A lower bound worked in full for HCNH, (3e, 3o)

The model geometry is planar Cs, with these bond lengths in Å: C–N 1.23; C–H1 1.11; N–H2 1.03. Angles: H1–C–N 125°, H2–N–C 118°. Dihedral: H1–C–N–H2 180°. H is the Coulomb Hamiltonian of 3 electrons in the 3 natural orbitals of a ²A′ CASSCF/cc-pVDZ solution, with 6 inner orbitals (6 a′) kept full.

Orbitals (Cs labels; main atomic weights):
1 (a″): π(C–N); N 2p 58%, C 2p 42%
2 (a′): on C; C 2p 63%, C 2s 17%
3 (a″): π*(C–N); C 2p 57%, N 2p 43%

With E_pq = Σ_σ a†_pσ a_qσ, and leaving out the constant energy of the nuclei and inner orbitals, H = Σ h_pq E_pq + ½ Σ (pq|rs)(E_pq E_rs − δ_qr E_ps). The integrals below, rounded to whole millihartrees (mEh), define this finite model, whose lower bounds say nothing about the continuum. Those not related to them by permutation symmetry are zero.
h₁₁ = −1380, h₂₂ = −1181, h₃₃ = −1046, h₁₃ = 5
(11|11) = 519, (22|22) = 533, (33|33) = 544, (11|22) = 405, (11|33) = 516, (22|33) = 444
(12|12) = 15, (13|13) = 156, (23|23) = 26
(11|13) = −54, (12|23) = 14, (13|22) = 64, (13|33) = −30

Enclose its lowest doublet energy E by a trial state and a certificate short enough to check.

Energy bounds are rounded outwards (lower ones down, upper ones up), and floors on eigenvalues and the certificate's constant are rounded down. Gaps come from the printed energies.

The determinant Φ with occupations |210⟩ has E₀ = 2h₁₁ + h₂₂ + (11|11) + 2(11|22) − (12|12) = −2627. These orthogonal functions have its spin:
E₃₁²Φ/2, with coupling to Φ (13|13) = 156, lies −2h₁₁ + 2h₃₃ − (11|11) + (33|33) − 2(11|22) + 2(22|33) + (12|12) − (23|23) = 760 above it
E₃₂E₂₁Φ, with squared norm 2 and coupling to Φ h₁₃ + (11|13) + (12|23) + (13|22) = 29
On Φ and these, H − E₀ has the lower triangle [0; 156, 760; 29, 11, 651]. The coefficients 1, −0.2, −0.04 give E ≤ −2627 − 33.1024/1.0432 ≤ −2658.73. Full CI, which is numerically exact, gives E ≤ −2659.220, so the correlation energy E₀ − E is 32.220 mEh.

On 3 electrons, H is a sum over pairs of K = (h + h′)/2 + v, where h and h′ act on the pair's two electrons and v is their repulsion. A doublet has on average 1.5 singlet and 1.5 triplet pairs. Each costs at least K's lowest eigenvalue for its spin (the D condition). The normalized pair 11 has 2×(−1380)/2 + 519 = −861.0, and 12 has (−1380 − 1181)/2 + 405 ± 15. Here are K's blocks, as rounded lower triangles, each with a floor on its eigenvalues that was proved by exact elimination.
Singlet 11, 13, 22, 33: [−861.0; −72.8, −541.0; 15.0, 19.8, −648.0; 156.0, −38.9, 26.0, −502.0] ≥ −927.5
Singlet 12, 23: [−860.5; 80.5, −643.5] ≥ −887.2
Triplet 12, 23: [−890.5; −52.5, −695.5] ≥ −903.8
Triplet 13: −853.0
So E ≥ −1.5×927.5 − 1.5×903.8 ≥ −2747.0, a gap of 272% of the correlation energy.

Holes give the Q condition. The full shell has the Fock elements F₁₁ = −1380 + 519 + 2×405 − 15 + 2×516 − 156 = 810, F₂₂ = −1181 + 533 + 2×405 − 15 + 2×444 − 26 = 1009, F₃₃ = −1046 + 544 + 2×516 − 156 + 2×444 − 26 = 1236 and F₁₃ = 35, and the energy tr(h + F) = −552. Its 3 holes have −F for h and the same repulsion, and form 1.5 singlet and 1.5 triplet pairs.
Singlet 11, 13, 22, 33: [−291.0; −101.1, −351.0; 15.0, 19.8, −476.0; 156.0, −67.2, 26.0, −692.0] ≥ −749.9
Singlet 12, 23: [−489.5; 60.5, −652.5] ≥ −672.6
Triplet 12, 23: [−519.5; −32.5, −704.5] ≥ −710.1
Triplet 13: −663.0
So E ≥ −552 − 1.5×749.9 − 1.5×710.1 = −2742.0, a gap of 257%.

Subtracting squares first does better. Let γ_pq = ⟨E_pq⟩ and Γ_pq,rs = Σ_στ ⟨a†_pσ a†_qτ a_sτ a_rσ⟩ = Γ_qp,sr = Γ_rs,pq in a real state, so that ⟨H⟩ = Σ h_pq γ_pq + ½ Σ (pr|qs) Γ_pq,rs. ‖B‖² is ⟨B†B⟩ summed over any spin components, P†_pq = a†_p↑a†_q↓ + a†_q↑a†_p↓ (one term if p = q), and σ_pq = a†_p σ a_q with Pauli's matrices.
s₁ = ‖P†₁₃ − 0.52P†₁₁ − 0.11P†₃₃‖² = 2.2825 − 1.2704γ₁₁ − 1.0121γ₃₃ + 1.26γ₁₃ + 0.1352Γ₁₁,₁₁ + Γ₁₃,₁₃ + Γ₁₃,₃₁ + 0.00605Γ₃₃,₃₃ − 1.04Γ₁₁,₁₃ + 0.0572Γ₁₁,₃₃ − 0.22Γ₁₃,₃₃
s₂ = ‖P†₂₂ + 0.07P†₁₁‖² = 1.0049 − 0.0049γ₁₁ − γ₂₂ + 0.00245Γ₁₁,₁₁ + 0.5Γ₂₂,₂₂ + 0.07Γ₁₁,₂₂
s₃ = ‖σ₁₃ + 0.22σ₃₃ − 0.2σ₃₁ − 0.07σ₂₂‖² = 0.12γ₁₁ + 0.0147γ₂₂ + 3.1452γ₃₃ − 0.264γ₁₃ − 2.08Γ₁₃,₁₃ − 1.04Γ₁₃,₃₁ − 0.0147Γ₂₂,₂₂ + 0.0308Γ₂₃,₂₃ + 0.0616Γ₂₃,₃₂ − 0.1452Γ₃₃,₃₃ + 1.2Γ₁₁,₃₃ + 0.224Γ₁₂,₂₃ + 0.112Γ₁₂,₃₂ − 1.056Γ₁₃,₃₃

In ⟨H⟩ − 210.4s₁ − 137.2s₂ − 110.7s₃, these coefficients change:
constant: −2.2825×210.4 − 1.0049×137.2 ≥ −618.12
γ₁₁: −1380 + 1.2704×210.4 + 0.0049×137.2 − 0.12×110.7 ≈ −1125.32
γ₂₂: −1181 + 137.2 − 0.0147×110.7 ≈ −1045.43
γ₃₃: −1046 + 1.0121×210.4 − 3.1452×110.7 ≈ −1181.23
γ₁₃: 10 − 1.26×210.4 + 0.264×110.7 ≈ −225.88
Γ₁₁,₁₁: 259.5 − 0.1352×210.4 − 0.00245×137.2 ≈ 230.72
Γ₁₃,₁₃: 516 − 210.4 + 2.08×110.7 ≈ 535.86
Γ₁₃,₃₁: 156 − 210.4 + 1.04×110.7 ≈ 60.73
Γ₂₂,₂₂: 266.5 − 0.5×137.2 + 0.0147×110.7 ≈ 199.53
Γ₂₃,₂₃: 444 − 0.0308×110.7 ≈ 440.59
Γ₂₃,₃₂: 26 − 0.0616×110.7 ≈ 19.18
Γ₃₃,₃₃: 272 − 0.00605×210.4 + 0.1452×110.7 ≈ 286.8
Γ₁₁,₁₃: −108 + 1.04×210.4 ≈ 110.82
Γ₁₁,₂₂: 15 − 0.07×137.2 ≈ 5.4
Γ₁₁,₃₃: 156 − 0.0572×210.4 − 1.2×110.7 ≈ 11.13
Γ₁₂,₂₃: 28 − 0.224×110.7 ≈ 3.2
Γ₁₂,₃₂: 128 − 0.112×110.7 ≈ 115.6
Γ₁₃,₃₃: −60 + 0.22×210.4 + 1.056×110.7 ≈ 103.19
Sharing each, unrounded, among its equal moments gives new integrals, and a new K.
Singlet 11, 13, 22, 33: [−663.88; −1.50, −556.69; 5.40, 19.80, −646.37; 11.13, −6.90, 26.00, −607.63] ≥ −666.08
Singlet 12, 23: [−665.37; 2.93, −653.56] ≥ −666.07
Triplet 12, 23: [−695.37; 0.27, −691.92] ≥ −695.40
Triplet 13: at least −678.15
So E ≥ −618.12 − 1.5×666.08 − 1.5×695.40 = −2660.34, a gap of 3.5%, and with the short trial state −2660.34 ≤ E ≤ −2658.73.

What each square buys, with the weights optimized afresh each time:
square | E ≥ with those up to it | E ≥ with all but it
s₁ | −2687.9 | −2744.5
s₂ | −2683.9 | −2687.9
s₃ | −2660.4 | −2683.9

A semidefinite program over all squares of aa, a†a† and a†a (DQG) certifies −2659.813 (a gap of 1.8%, in 0.02 s). Adding T1 and T2′, the sums of two squares of cubic operators whose three-electron terms cancel, gives −2659.221 (exact but for rounding).